H₄³⁺ as an even chain, lowest δ state: a lower bound from the local energy of a combination of Slater functions

An electron moves around these fixed nuclei, with positions (x, y, z) in bohr:
  1: charge 1 at (0, 0, −21)
  2: charge 1 at (0, 0, −7)
  3: charge 1 at (0, 0, 7)
  4: charge 1 at (0, 0, 21)
E is the lowest level that is odd in x and y. In atomic units, without the constant repulsion between the nuclei, H = −∇²/2 + V, where V is the sum over the nuclei of −(charge)/(distance from the nucleus). The lowest such state is χ = xy times a positive function, as it has no nodes beyond those that its symmetry forces. Since ∇²χ = 0, ∇²(χf) = χΔf, where Δf = ∇²f + 2∇χ·∇f/χ.
A variational calculation with many Gaussians gives E ≈ −0.2213 (computed). The task is to prove a lower bound without a basis set.

Terms that are alike share a coefficient, and are written as sums:
  Σ is over all the nuclei
  Σ_A is over nuclei 1 and 4
  Σ_B is over nuclei 2 and 3
  Σ_K is over the pairs (1, 2) and (4, 3), 14 apart
  Σ_L is over the pair (2, 3), 14 apart
Inside a sum, a is the electron's distance from the first nucleus and b from the second. So |∇a| = 1 and Δa = 6/a, and c = ∇a·∇b is the cosine of the angle between the directions to the two nuclei. Also r² = x² + y² + z².

For a positive function P, which may have cusps but no kink across a surface, the local energy of φ = χP is
  W = Hφ/φ = V − ΔP/(2P).
For any state ψ of this symmetry, integration by parts gives ⟨ψ|H − W|ψ⟩ = ∫|∇ψ − ψ∇φ/φ|²/2 ≥ 0, so E ≥ inf W (Barta's inequality). If P is a linear combination of fixed functions, W ≥ a given bound is one linear constraint on the coefficients for each point, so the best bound comes from linear programs, and needs no integrals. Only a few constraints are active. Adding a multiple of f to P changes W at the rate ((V − W)f − Δf/2)/P. The sum of these rates, weighted by the active constraints' Lagrange multipliers, is the rate at which the best bound starts to change, so it gives the coefficient's sign. The exception is an f that outgrows P far away, as a negative coefficient would then make P negative. Limits are for ε → 0⁺. Where W diverges, the constraint is that its leading coefficient is not negative, and the rates are those of that coefficient. The rates use the printed coefficients. Multipliers and optimized values are only computed. The multipliers add up to 1, apart from those where W diverges, and negligible ones are left out. “Proved” means that P > 0 and W ≥ the bound were verified for all configurations by interval arithmetic on boxes, with 1/r as a coordinate far away, and with each pole bounded through its coefficient. Proved bounds are rounded down, and the gaps and their percentages come from the bounds and E as printed.

Far away, W tends to −k²/2 if P falls off as exp(−kr), so the bound can only approach E if k ≤ √(−2E) ≈ 0.665. Start with equal orbitals on all the nuclei, P = Σ(exp(−0.64a)). At a nucleus, W has a pole with coefficient 1.92/P minus the charge. For one nucleus of each kind:
  nucleus 1: P ≈ 1.000, coefficient 0.920
  nucleus 2: P ≈ 1.000, coefficient 0.920
No pole is negative, and E ≥ −0.312 is proved, which leaves a gap of 0.091 to the computed E. W is lowest at (0, 0, 0), 7.0 from nuclei 2 and 3, which is constraint (1).

Each new term comes from a scan of simple ones, with exponents and constants sized from the variational calculation. Every candidate in turn is added, with all the coefficients roughly optimized, and is set aside if that fails or makes them very large. One of the rest is picked by how close its bound comes to the computed E, with a penalty for a long formula. The other candidates shown are sampled afterwards, favouring those that gain, but leaving out any that beat it or nearly tie. Pairs of the candidates shown are tried too, though some may be skipped. A pair is kept only if it looks clearly better than those tried that include the term picked and have no tiny coefficient. The search also tries dropping a term that it added earlier. These tries are reported only when they are adopted.

Round 1. About 70 candidates are tried for a term βf, including these:
  f = Σ_B(a exp(−a)), Δf = Σ_B((6/a − 8 + a) exp(−a)).
  f = Σ_L(exp(−0.64a − 0.32b) + exp(−0.32a − 0.64b)), Δf = Σ_L((−3.84/a − 1.92/b + 0.1024(5 + 4c)) exp(−0.64a − 0.32b) + (−1.92/a − 3.84/b + 0.1024(5 + 4c)) exp(−0.32a − 0.64b)).
  f = Σ_B(a² exp(−0.64a)), Δf = Σ_B((14 − 6.4a + 0.4096a²) exp(−0.64a)). It outgrows P far away, so β ≥ 0.
  f = Σ_K(exp(−0.5a − 0.5b)), Δf = Σ_K((−3/a − 3/b + 0.5 + 0.5c) exp(−0.5a − 0.5b)).
With all the coefficients optimized again:
  f | rate at (1) | best β | bound
  Σ_B(a exp(−a)) | −0.033 | −0.72 | −0.282
  Σ_L(exp(−0.64a − 0.32b) + exp(−0.32a − 0.64b)) | 0.031 | 2.0 | −0.300
  Σ_B(a² exp(−0.64a)) | 2.0 | 0.11 | −0.278
  Σ_K(exp(−0.5a − 0.5b)) | −0.000021 | no gain (meaning under about 1% of what is left to gain)
Keep Σ_B(a² exp(−0.64a)), so that P = Σ(exp(−0.64a)) + β Σ_B(a² exp(−0.64a)).
With β = 0.1, E ≥ −0.279 is proved, which leaves a gap of 0.058.

Round 2. About 70 candidates are tried for a term γf, including these:
  f = Σ_L(b² exp(−0.64a) + a² exp(−0.64b)), Δf = Σ_L((14 − 3.84b²/a + 0.4096b² − 2.56bc) exp(−0.64a) + (14 − 3.84a²/b + 0.4096a² − 2.56ac) exp(−0.64b)).
  f = Σ_L((a − b)² exp(−0.32a − 0.32b)), Δf = Σ_L((12(a − b)/a − 1.92(a − b)²/a − 12(a − b)/b − 1.92(a − b)²/b + 4(1 − c) + 0.2048(1 + c)(a − b)²) exp(−0.32a − 0.32b)).
  f = Σ_K(ab exp(−0.32a − 0.32b)), Δf = Σ_K((6a/b + 6b/a − 0.64a(4 + c) − 0.64b(4 + c) + 2c + 0.2048ab(1 + c)) exp(−0.32a − 0.32b)).
  f = Σ_K(exp(−0.5a − 0.5b)).
  f = Σ_L(exp(−0.64b)/(10 + a) + exp(−0.64a)/(10 + b)), Δf = Σ_L((−3.84/(a(10 + b)) + 0.4096/(10 + b) − 6/(b(10 + b)²) + 1.28c/(10 + b)² + 2/(10 + b)³) exp(−0.64a) + (−3.84/(b(10 + a)) + 0.4096/(10 + a) − 6/(a(10 + a)²) + 1.28c/(10 + a)² + 2/(10 + a)³) exp(−0.64b)).
  f = Σ_K(exp(−0.128a − 0.512b)), Δf = Σ_K((−0.768/a − 3.072/b + 0.016384(17 + 8c)) exp(−0.128a − 0.512b)).
With all the coefficients optimized again:
  f | best γ | bound
  Σ_L(b² exp(−0.64a) + a² exp(−0.64b)) | −0.0015 | −0.275
  Σ_L((a − b)² exp(−0.32a − 0.32b)) | −0.060 | −0.273
  Σ_K(ab exp(−0.32a − 0.32b)) | no gain
  Σ_K(exp(−0.5a − 0.5b)) | no gain
  Σ_L(exp(−0.64b)/(10 + a) + exp(−0.64a)/(10 + b)) | 6.2 | −0.276
  Σ_K(exp(−0.128a − 0.512b)) | no gain
Keep Σ_L((a − b)² exp(−0.32a − 0.32b)), so that P = Σ(exp(−0.64a)) + β Σ_B(a² exp(−0.64a)) + γ Σ_L((a − b)² exp(−0.32a − 0.32b)).
With γ = −0.06 and β = 0.05, E ≥ −0.274 is proved, which leaves a gap of 0.053.

Round 3. So far k = 0.64. Try other values in P = Σ(exp(−ka)) + β Σ_B(a² exp(−ka)) + γ Σ_L((a − b)² exp(−0.5ka − 0.5kb)), optimizing the coefficients for each:
  k = 0.47: −0.265
  k = 0.53: −0.268
  k = 0.57: −0.271
  k = 0.62: −0.272
  k = 0.64: −0.273
  k = 0.66: −0.274
Keep k = 0.47, so that P = Σ(exp(−0.47a)) + β Σ_B(a² exp(−0.47a)) + γ Σ_L((a − b)² exp(−0.235a − 0.235b)).
With γ = −0.054 and β = 0, E ≥ −0.266 is proved, which leaves a gap of 0.045.

Round 4. About 70 candidates are tried for a term δf, including these:
  f = Σ_K((a − b) exp(−0.47a)), Δf = Σ_K((6/a − 2.82(a − b)/a − 6/b + 0.94(c − 1) + 0.2209(a − b)) exp(−0.47a)).
  f = Σ_L(b² exp(−0.47a) + a² exp(−0.47b)), Δf = Σ_L((14 − 2.82b²/a + 0.2209b² − 1.88bc) exp(−0.47a) + (14 − 2.82a²/b + 0.2209a² − 1.88ac) exp(−0.47b)).
  f = Σ_B(a² exp(−a)), Δf = Σ_B((14 − 10a + a²) exp(−a)).
  f = Σ_L(exp(−0.235a − 0.235b)/(a + b)), Δf = Σ_L((−1.41/(a(a + b)) − 1.41/(b(a + b)) + 0.11045(1 + c)/(a + b) − 6/(a(a + b)²) − 6/(b(a + b)²) + 0.94(1 + c)/(a + b)² + 4(1 + c)/(a + b)³) exp(−0.235a − 0.235b)).
  f = Σ_K((a − b)² exp(−0.235a − 0.235b)), Δf = Σ_K((12(a − b)/a − 1.41(a − b)²/a − 12(a − b)/b − 1.41(a − b)²/b + 4(1 − c) + 0.11045(1 + c)(a − b)²) exp(−0.235a − 0.235b)).
  f = Σ_B(a³ exp(−0.47a)), Δf = Σ_B((24a − 5.64a² + 0.2209a³) exp(−0.47a)). It outgrows P far away, so δ ≥ 0.
With all the coefficients optimized again:
  f | best δ | bound
  Σ_K((a − b) exp(−0.47a)) | 0.047 | −0.245
  Σ_L(b² exp(−0.47a) + a² exp(−0.47b)) | 0.0011 | −0.261
  Σ_B(a² exp(−a)) | 0.076 | −0.264
  Σ_L(exp(−0.235a − 0.235b)/(a + b)) | 15 | −0.264
  Σ_K((a − b)² exp(−0.235a − 0.235b)) | −0.034 | −0.237
  Σ_B(a³ exp(−0.47a)) | 0.000029 | −0.264
Keep Σ_K((a − b)² exp(−0.235a − 0.235b)), so that P = Σ(exp(−0.47a)) + β Σ_B(a² exp(−0.47a)) + γ Σ_L((a − b)² exp(−0.235a − 0.235b)) + δ Σ_K((a − b)² exp(−0.235a − 0.235b)).
With δ = −0.03, γ = −0.02 and β = 0, E ≥ −0.2376 is proved, which leaves a gap of 0.016.
At the optimum, the active constraints are:
  (1) (6, 0, 2.9), 7.3 from nucleus 3: multiplier 0.73
  (2) (8, 0, 7), 8.0 from nucleus 3: multiplier 0.27

Round 5. The term Σ_B(a² exp(−0.47a)) now adds little, as the others alone can reach −0.2372.
Drop it, so that P = Σ(exp(−0.47a)) + γ Σ_L((a − b)² exp(−0.235a − 0.235b)) + δ Σ_K((a − b)² exp(−0.235a − 0.235b)).
With δ = −0.03 and γ = −0.02, E ≥ −0.2376 is proved, which leaves a gap of 0.016.
At the optimum, the active constraints are:
  (1) (6.1, 0, 2.7), 7.5 from nucleus 3: multiplier 0.59
  (2) (8, 0, 5), 8.2 from nucleus 3: multiplier 0.38
  (3) (7.2, 0, 3.7), 7.9 from nucleus 3: multiplier 0.03

Round 6. About 70 candidates are tried for a term βf, including these:
  f = Σ_L(exp(−0.235a − 0.235b)/(a + b)).
  f = Σ_B(a exp(−a)).
  f = Σ_L(b² exp(−0.47a) + a² exp(−0.47b)). It outgrows P far away, so β ≥ 0.
  f = Σ_L(exp(−0.376a − 0.094b) + exp(−0.094a − 0.376b)), Δf = Σ_L((−2.256/a − 0.564/b + 0.008836(17 + 8c)) exp(−0.376a − 0.094b) + (−0.564/a − 2.256/b + 0.008836(17 + 8c)) exp(−0.094a − 0.376b)).
  f = exp(−0.47√(50 + r²)), Δf = (0.2209r²/(50 + r²) + 0.47r²/((50 + r²)√(50 + r²)) − 3.29/√(50 + r²)) exp(−0.47√(50 + r²)).
  f = Σ_K(exp(−0.094a − 0.376b)), Δf = Σ_K((−0.564/a − 2.256/b + 0.008836(17 + 8c)) exp(−0.094a − 0.376b)).
With all the coefficients optimized again:
  f | rates at (1), (2), (3) | weighted sum | best β | bound
  Σ_L(exp(−0.235a − 0.235b)/(a + b)) | 0.00093, 0.00013, 0.00043 | 0.00061 | 15 | −0.2330
  Σ_B(a exp(−a)) | −0.020, −0.019, −0.019 | −0.020 | −0.20 | −0.2334
  Σ_L(b² exp(−0.47a) + a² exp(−0.47b)) | −12, 0.29, −6.9 | −7.2 | no gain
  Σ_L(exp(−0.376a − 0.094b) + exp(−0.094a − 0.376b)) | 0.020, 0.019, 0.020 | 0.020 | 0.42 | −0.2323
  exp(−0.47√(50 + r²)) | 0.014, 0.0033, 0.0079 | 0.0098 | 0.81 | −0.2325
  Σ_K(exp(−0.094a − 0.376b)) | −0.011, 0.0041, −0.0043 | −0.0051 | −0.19 | −0.2363
Keep Σ_L(exp(−0.376a − 0.094b) + exp(−0.094a − 0.376b)), so that P = Σ(exp(−0.47a)) + γ Σ_L((a − b)² exp(−0.235a − 0.235b)) + δ Σ_K((a − b)² exp(−0.235a − 0.235b)) + β Σ_L(exp(−0.376a − 0.094b) + exp(−0.094a − 0.376b)).
With β = 0.4, δ = −0.024 and γ = −0.022, E ≥ −0.2324 is proved, which leaves a gap of 0.011.
At the optimum, the active constraints are:
  (1) (5.6, 0, 10.9), 6.8 from nucleus 3: multiplier 0.69
  (2) (6.5, 0, 3.3), 7.5 from nucleus 3: multiplier 0.31

Round 7. About 70 candidates are tried for a term ηf, including these:
  f = z² exp(−√(50 + r²)), Δf = (2 + r²z²/(50 + r²) + r²z²/((50 + r²)√(50 + r²)) − 11z²/√(50 + r²)) exp(−√(50 + r²)).
  f = Σ_K((b − a) exp(−0.47b)), Δf = Σ_K((−6/a + 6/b − 2.82(b − a)/b + 0.94(c − 1) + 0.2209(b − a)) exp(−0.47b)).
  f = Σ_K(exp(−0.235a − 0.235b)), Δf = Σ_K((−1.41/a − 1.41/b + 0.11045(1 + c)) exp(−0.235a − 0.235b)).
  f = Σ_L(b exp(−0.47a) + a exp(−0.47b)), Δf = Σ_L((6/b − 2.82b/a + 0.2209b − 0.94c) exp(−0.47a) + (6/a − 2.82a/b + 0.2209a − 0.94c) exp(−0.47b)). It outgrows P far away, so η ≥ 0.
  f = Σ_A(a² exp(−0.47a)), Δf = Σ_A((14 − 4.7a + 0.2209a²) exp(−0.47a)). It outgrows P far away, so η ≥ 0.
With all the coefficients optimized again:
  f | rates at (1), (2) | weighted sum | best η | bound
  z² exp(−√(50 + r²)) | −0.00025, 0.0012 | 0.00020 | no gain
  Σ_K((b − a) exp(−0.47b)) | 0.33, −0.059 | 0.21 | 0.050 | −0.2257
  Σ_K(exp(−0.235a − 0.235b)) | 0.011, −0.0033 | 0.0066 | 120 | −0.2252
  Σ_L(b exp(−0.47a) + a exp(−0.47b)) | 0.47, −0.29 | 0.23 | 0.027 | −0.2292
  Σ_A(a² exp(−0.47a)) | −0.73, −0.15 | −0.55 | no gain
Keep Σ_K(exp(−0.235a − 0.235b)), so that P = Σ(exp(−0.47a)) + γ Σ_L((a − b)² exp(−0.235a − 0.235b)) + δ Σ_K((a − b)² exp(−0.235a − 0.235b)) + β Σ_L(exp(−0.376a − 0.094b) + exp(−0.094a − 0.376b)) + η Σ_K(exp(−0.235a − 0.235b)).
With η = 100, β = 130, δ = 0.8 and γ = −0.7, E ≥ −0.2253 is proved, which leaves a gap of 0.0040.

In all, P = Σ(exp(−0.47a)) − 0.7 Σ_L((a − b)² exp(−0.235a − 0.235b)) + 0.8 Σ_K((a − b)² exp(−0.235a − 0.235b)) + 130 Σ_L(exp(−0.376a − 0.094b) + exp(−0.094a − 0.376b)) + 100 Σ_K(exp(−0.235a − 0.235b))
gives E ≥ −0.2253. The gap is 1.8% of the binding energy, −E.